Temple and Schur bounds for V₄ as a cubane

All 4 sites are V⁴⁺ (s = 1/2). H = Σ J Sᵢ·Sⱼ over 6 bonds (model values, cm⁻¹):
J = 250 on 3–4
J = 230 on 1–2
J = 220 on 2–4
J = 200 on 1–3, 1–4, 2–3
Bound E(S), the lowest energy of total spin S, and find the ground state's spin.

Bounds are rounded outwards (lower ones down, upper ones up), and the terms of Schur's sum are rounded up. Errors and differences come from the printed numbers.

With S(…) summing spins, H is H₀ = 230 S₁·S₂ + 250 S₃·S₄ + 200 S(1,2)·S(3,4) plus V = 20 S₂·S₄. If S(1,2) and S(3,4) have spins a and b, H₀ has Kambe's levels ε = 15 a(a+1) + 25 b(b+1) + 100 S(S+1) − 360. Also 20 S₂·S₄ ≥ −20×(1/2)×(1/2 + 1) = −15.

By Weyl, a sector's nth level is at least its nth ε − 15; ρ is this bound for n = 2. Its first Kambe state has ⟨H⟩ = η ≥ E, where each bond of V adds J × projection factors × the dot product of the groups it joins. V's squared elements w to other states follow from 6j symbols, and only nonzero ones are listed. Temple gives E ≥ η − Σw/(ρ − η) if η < ρ. The Schur complement gives E ≥ L if L < ρ and Σ w/(ε − 15 − L) ≤ η − L.

S = 1, 3 multiplets: (a, b) = (1, 0) at ε = −130, (0, 1) at −110, (1, 1) at −80.
  η = −130 + 0 = −130, and ρ = −125.
  To (0, 1) at −110: w = 20²×1/16 = 25
  To (1, 1) at −80: w = 20²×1/8 = 50
  Temple: E ≥ −130 − 75/5 ≥ −145.00.
  Schur: L = −134.05 works, as 25/9.05 + 50/39.05 ≤ 2.763 + 1.281 = 4.044 ≤ 4.05.

S = 0, 2 multiplets: (a, b) = (0, 0) at ε = −360, (1, 1) at −280.
  η = −360 + 0 = −360, and ρ = −295.
  To (1, 1) at −280: w = 20²×3/16 = 75
  Temple: E ≥ −360 − 75/65 ≥ −361.16.
  Schur: L = −361.14 works, as 75/66.14 ≤ 1.134 ≤ 1.14.

Diagonalization certifies −132.734 ≤ E(1) ≤ −132.733. Errors from that upper end, relative to η − E ≈ −130 + 132.733 = 2.733, with Schur and Ritz keeping the lowest Kambe states exactly:
  Weyl: ≥ −145 (449%)
  Temple: ≥ −145.00 (449%)
  1 state: ≥ −134.05 (48%), ≤ −130 (100%)
  2 states: ≥ −133.14 (15%), ≤ −131.18 (57%)
With the true second level, about −109.80, in place of ρ, Temple's formula would give −130 − 75/20.2 ≈ −133.71, an error of 36%.

For other spins Weyl gives E(2) ≥ 305 from (1, 1). So S = 0 is lowest, by between −132.734 + 360 = 227.266 and −132.733 + 361.14 = 228.407 cm⁻¹.